Six spin-½ fermions on Haldane's sphere at 2l = 7 with Gaussian repulsion in graphene's n = 1 level, total spin 1

N = 6 spin-½ fermions share the 8 orbitals of one Landau level on a sphere, a finite shell with l = 7/2. That is one flux quantum below the value 2l = (3/2) N − 1 of the singlet ν = 2/3 state. With n_m the number of pairs of angular momentum 2l − m (spin triplets for odd m, singlets otherwise), and Haldane's pseudopotentials V_m as coefficients,
H = 0.691 n₀ + 0.585 n₁ + 0.5 n₂ + 0.435 n₃ + 0.386 n₄ + 0.351 n₅ + 0.329 n₆ + 0.318 n₇.
These are the rounded values for exp(−r²/8) in graphene's n = 1 level (equal parts of n = 0 and n = 1), with r the chord in magnetic lengths ℓ and radius √3. There is no neutralizing background. Bound the lowest energy E with total spin S = 1.

After allowing for any numerical error, bounds are rounded outwards (lower ones down, upper ones up), and the certificate's constant down. Gaps come from the printed numbers.

The 8 numbers n_m ≥ 0 sum to 15, of which S(S + 1)/2 + 3N(N − 2)/8 = 10 are triplets. Spread evenly over the pair states they give 7.5705, the mean energy of all 1,512 states with S = S_z = 1. The best S = 1 vector in 166 occupation states (30 ms) gives E ≤ 7.0938. Gaps to the upper bound are given as shares of the 0.4767 gained below that mean.

Minimizing ⟨H⟩ over mean n_m, under conditions that every state obeys, bounds E from below. The rank-k density multipole has the square G_k = 6 + 2 Σ R_k(m) n_m ≥ 0, where the 6j symbol in R_k(m) = 8(−1)^m{7/2 7/2 7−m; 7/2 7/2 k} makes it a polynomial in x = (7 − m)(8 − m)/31.5 − 1: R₁ = x, R₂ = (63 x² + 2 x − 21)/40. The spin density gives G′_k = 18 + 2 (Σ_triplet − 3 Σ_singlet) R_k n_m ≥ 0.
With G₁ alone, the minimum 7.0409 has n₁ = 14/11, n₂ = 5 and n₃ = 96/11, where R₁ ≈ 0.333, −0.048, −0.365 and G₁ = 0.
With G₁ and G₂ alone, the minimum 7.0823 has n₀ ≈ 1.84, n₂ ≈ 3.16, n₃ = 601/70 and n₅ = 99/70, where R₂ ≈ 0.467, −0.524, −0.333, 0.467 and G₁ = G₂ = 0.
Each row gives the bound, and the multipole that its minimum violates most (relative to its constant term), both from unrounded n_m.
conditions | E ≥ | gap | worst multipole | time
G_k, k ≤ 1 | 7.0409 | 11% | G₂ = −5.9 | <1 ms
G_k, k ≤ 2 | 7.0823 | 2.4% | all ≥ 0 | <1 ms
all G_k, G′_k | 7.0823 | 2.4% | all ≥ 0 | 3 ms
Onsager's choice, subtracting the potential's own multipole expansion, gives 7.0785 (gap 3.2%).

A rounded certificate for the full linear program subtracts
0.1072 G₁ + 0.0071 G₂ + 0.0004 (triplets − 10)
from H, leaving the constant −0.681800 and pair energies ≥ 0.517535. So E ≥ 15·0.517535 − 0.681800 ≥ 7.0812. The best trial state's excess of 0.0126 over that sits, by unrounded values, in G₂ (78%), n₁ (11%), n₄ (4%) and n₂ (3%), with the other 4% in smaller terms. The unrounded certificate, which isn't printed, proves the stronger 7.0823.

For cubic O, O†O + OO† has no three-body part, so it constrains the n_m too. Its positivity for O = a†a†a† (T1: 16 blocks up to 3×3, 30 ms) gives 7.0827 (gap 2.3%). Adding O = a†a†a (T2: 21 blocks up to 8×8, 70 ms) gives 7.0878 (gap 1.3%). In all, 7.0878 ≤ E ≤ 7.0938, with the lower bound from the run with T2, whose own certificate isn't printed.

The mean n_m at each optimum, and the structure factor from all the unrounded n_m (uncertified):
m | x | spread evenly | linear program | + T1, T2 | best trial
0 | 0.78 | 2.08 | 1.84 | 0.00 | 0.26
1 | 0.33 | 4.64 | 0 | 4.37 | 3.99
2 | −0.05 | 1.53 | 3.16 | 3.13 | 3.58
3 | −0.37 | 3.21 | 8.59 | 3.68 | 3.04
4 | −0.62 | 0.97 | 0 | 1.38 | 1.04
5 | −0.81 | 1.79 | 1.41 | 1.60 | 2.48
6 | −0.94 | 0.42 | 0 | 0.49 | 0.11
7 | −1.00 | 0.36 | 0 | 0.36 | 0.49
G_k/6 for k = 1, …, 7, linear program: 0, 0, 2.35, 1.67, 0.36, 0.02, 0.59.
+ T1, T2: 0.00, 0.08, 0.71, 0.92, 0.80, 0.81, 0.78.
Best trial: 0.00, 0.23, 0.68, 0.96, 1.08, 0.83, 0.50.

The same conditions, spin by spin:
S | E ≥ | E ≤
0 | 7.0878 | 7.1055
1 | 7.0878 | 7.0938
2 | 7.0886 | 7.1142
3 | 7.0934 | 7.1146
No spin is excluded for the ground state. A Zeeman term −B S_z forces S = 3 when B > 0.0260.